Anderson's cluster bound for the quantum Blume–Capel model on the infinite simple cubic lattice

Each site is bonded to its six nearest neighbours. For spins 1, H = Σ J SᵢᶻSⱼᶻ + Σ D (Sᵢᶻ)² − Σ h Sᵢˣ. Enclose the ground-state energy per site, e₀, for
  (a) J = −1; D = 2; h = 2
  (b) J = −1; D = −1; h = 8
  (c) J = −1; D = 2; h = 4

Bounds are rounded outwards (lower ones down, upper ones up). Percentages come from the rounded numbers as printed.

(a) The lattice contains a square, with bonds 1–2, 1–4, 2–3, 3–4. Let K be the same model on this cluster, with J = −3; D = 2; h = 2. Its couplings total ΣJ = −12, ΣD = 8, Σh = 8, which is what H has for 4 sites, counting half of each bond at a site. The lattice's symmetries reach every site and every bond, so all copies of K add up to a multiple of H. Hence e₀ is at least K's lowest level divided by that number of sites.

To avoid roots, write each coefficient as ψ times √2 for every site with Sᶻ = 0. No off-diagonal element is positive, so by Perron–Frobenius some ground state is nonnegative and has every symmetry. Up to the site permutations (1 2 3 4) and (1 3), and flipping all spins, the amplitudes (with their weights) are ψ₁ on ↑↑↑↑ (2), ψ₂ on ↑↑↑0 (16), ψ₃ on ↑↑↑↓ (8), ψ₄ on ↑↑00 (32), ψ₅ on ↑↑0↓ (32), ψ₆ on ↑↑↓↓ (4), ψ₇ on ↑0↑0 (16), ψ₈ on ↑0↑↓ (16), ψ₉ on ↑000 (64), ψ₁₀ on ↑00↓ (32), ψ₁₁ on ↑0↓0 (16), ψ₁₂ on ↑↓↑↓ (2), ψ₁₃ on 0000 (16). The weight w counts the configurations that share an amplitude, times 2 for each site with Sᶻ = 0. K is symmetric for the squared norm Σ wψ², and ⟨K⟩ = Σ wψ(Kψ)/Σ wψ². On the amplitudes, K acts as
  (Kψ)₁ = −4ψ₁ − 8ψ₂
  (Kψ)₂ = −ψ₁ − ψ₃ − 4ψ₄ − 2ψ₇
  (Kψ)₃ = −2ψ₂ + 8ψ₃ − 4ψ₅ − 2ψ₈
  (Kψ)₄ = −2ψ₂ + ψ₄ − 2ψ₅ − 4ψ₉
  (Kψ)₅ = −ψ₃ − 2ψ₄ + 6ψ₅ − ψ₆ − 2ψ₁₀ − 2ψ₁₁
  (Kψ)₆ = −8ψ₅ + 8ψ₆
  (Kψ)₇ = −2ψ₂ + 4ψ₇ − 2ψ₈ − 4ψ₉
  (Kψ)₈ = −ψ₃ − 2ψ₇ + 12ψ₈ − 4ψ₁₀ − ψ₁₂
  (Kψ)₉ = −2ψ₄ − ψ₇ + 2ψ₉ − 2ψ₁₀ − ψ₁₁ − 2ψ₁₃
  (Kψ)₁₀ = −2ψ₅ − 2ψ₈ − 4ψ₉ + 7ψ₁₀
  (Kψ)₁₁ = −4ψ₅ − 4ψ₉ + 4ψ₁₁
  (Kψ)₁₂ = −8ψ₈ + 20ψ₁₂
  (Kψ)₁₃ = −8ψ₉
For any positive ψ, the lowest level is a weighted average of the entry-by-entry ratios Kψ/ψ, as the overlap of ψ with that nonnegative ground state shows. So the least ratio is a lower bound (Barta). ψ = (97, 29, 6, 15, 5, 3, 11, 3, 10, 5, 6, 1, 13) gives Kψ = (−620, −185, −36, −93, −31, −16, −60, −13, −63, −21, −36, −4, −80), so e₀ ≥ (−620/97)/4 = −155/97 ≥ −1.5980.

For an upper bound, give every site the unnormalized amplitudes (4, √2, 0) on ↑, 0, ↓, with ⟨Sᶻ⟩ = 8/9, ⟨(Sᶻ)²⟩ = 8/9 and ⟨Sˣ⟩ = 4/9. With 3 bonds per site, e₀ ≤ −3·(8/9)·(8/9) + 2·(8/9) − 2·(4/9) = −40/27 ≤ −1.4814.

Hence −1.5980 ≤ e₀ ≤ −1.4814, a gap of 4.1% of the trial energy's depth below the spectrum's mean (at 4/3).

(b) The lattice contains a square, with bonds 1–2, 1–4, 2–3, 3–4. Let K be the same model on this cluster, with J = −3; D = −1; h = 8. Its couplings total ΣJ = −12, ΣD = −4, Σh = 32, which is what H has for 4 sites.

Now
  (Kψ)₁ = −16ψ₁ − 32ψ₂
  (Kψ)₂ = −4ψ₁ − 9ψ₂ − 4ψ₃ − 16ψ₄ − 8ψ₇
  (Kψ)₃ = −8ψ₂ − 4ψ₃ − 16ψ₅ − 8ψ₈
  (Kψ)₄ = −8ψ₂ − 5ψ₄ − 8ψ₅ − 16ψ₉
  (Kψ)₅ = −4ψ₃ − 8ψ₄ − 3ψ₅ − 4ψ₆ − 8ψ₁₀ − 8ψ₁₁
  (Kψ)₆ = −32ψ₅ − 4ψ₆
  (Kψ)₇ = −8ψ₂ − 2ψ₇ − 8ψ₈ − 16ψ₉
  (Kψ)₈ = −4ψ₃ − 8ψ₇ + 3ψ₈ − 16ψ₁₀ − 4ψ₁₂
  (Kψ)₉ = −8ψ₄ − 4ψ₇ − ψ₉ − 8ψ₁₀ − 4ψ₁₁ − 8ψ₁₃
  (Kψ)₁₀ = −8ψ₅ − 8ψ₈ − 16ψ₉ + ψ₁₀
  (Kψ)₁₁ = −16ψ₅ − 16ψ₉ − 2ψ₁₁
  (Kψ)₁₂ = −32ψ₈ + 8ψ₁₂
  (Kψ)₁₃ = −32ψ₉
ψ = (91, 54, 38, 39, 33, 34, 33, 24, 29, 26, 30, 18, 27) gives Kψ = (−3184, −1890, −1304, −1355, −1147, −1192, −1154, −832, −1017, −894, −1052, −624, −928), so e₀ ≥ (−1017/29)/4 = −1017/116 ≥ −8.7673.

For an upper bound, give every site the unnormalized amplitudes (1, √2, 1) on ↑, 0, ↓, with ⟨Sᶻ⟩ = 0, ⟨(Sᶻ)²⟩ = 1/2 and ⟨Sˣ⟩ = 1. With 3 bonds per site, e₀ ≤ −1/2 − 8 = −17/2 = −8.5.

Hence −8.7673 ≤ e₀ ≤ −8.5, a gap of 3.4% of the trial energy's depth below the spectrum's mean (at −2/3).

(c) The lattice contains a square, with bonds 1–2, 1–4, 2–3, 3–4. Let K be the same model on this cluster, with J = −3; D = 2; h = 4. Its couplings total ΣJ = −12, ΣD = 8, Σh = 16, which is what H has for 4 sites.

Now
  (Kψ)₁ = −4ψ₁ − 16ψ₂
  (Kψ)₂ = −2ψ₁ − 2ψ₃ − 8ψ₄ − 4ψ₇
  (Kψ)₃ = −4ψ₂ + 8ψ₃ − 8ψ₅ − 4ψ₈
  (Kψ)₄ = −4ψ₂ + ψ₄ − 4ψ₅ − 8ψ₉
  (Kψ)₅ = −2ψ₃ − 4ψ₄ + 6ψ₅ − 2ψ₆ − 4ψ₁₀ − 4ψ₁₁
  (Kψ)₆ = −16ψ₅ + 8ψ₆
  (Kψ)₇ = −4ψ₂ + 4ψ₇ − 4ψ₈ − 8ψ₉
  (Kψ)₈ = −2ψ₃ − 4ψ₇ + 12ψ₈ − 8ψ₁₀ − 2ψ₁₂
  (Kψ)₉ = −4ψ₄ − 2ψ₇ + 2ψ₉ − 4ψ₁₀ − 2ψ₁₁ − 4ψ₁₃
  (Kψ)₁₀ = −4ψ₅ − 4ψ₈ − 8ψ₉ + 7ψ₁₀
  (Kψ)₁₁ = −8ψ₅ − 8ψ₉ + 4ψ₁₁
  (Kψ)₁₂ = −16ψ₈ + 20ψ₁₂
  (Kψ)₁₃ = −16ψ₉
ψ = (85, 49, 21, 39, 22, 17, 31, 14, 34, 21, 26, 7, 41) gives Kψ = (−1124, −648, −260, −517, −288, −216, −400, −180, −450, −269, −344, −84, −544), so e₀ ≥ (−544/41)/4 = −136/41 ≥ −3.3171.

For an upper bound, give every site the unnormalized amplitudes (3, 4√2, 3) on ↑, 0, ↓, with ⟨Sᶻ⟩ = 0, ⟨(Sᶻ)²⟩ = 9/25 and ⟨Sˣ⟩ = 24/25. With 3 bonds per site, e₀ ≤ 2·(9/25) − 4·(24/25) = −3.12.

Hence −3.3171 ≤ e₀ ≤ −3.12, a gap of 4.4% of the trial energy's depth below the spectrum's mean (at 4/3).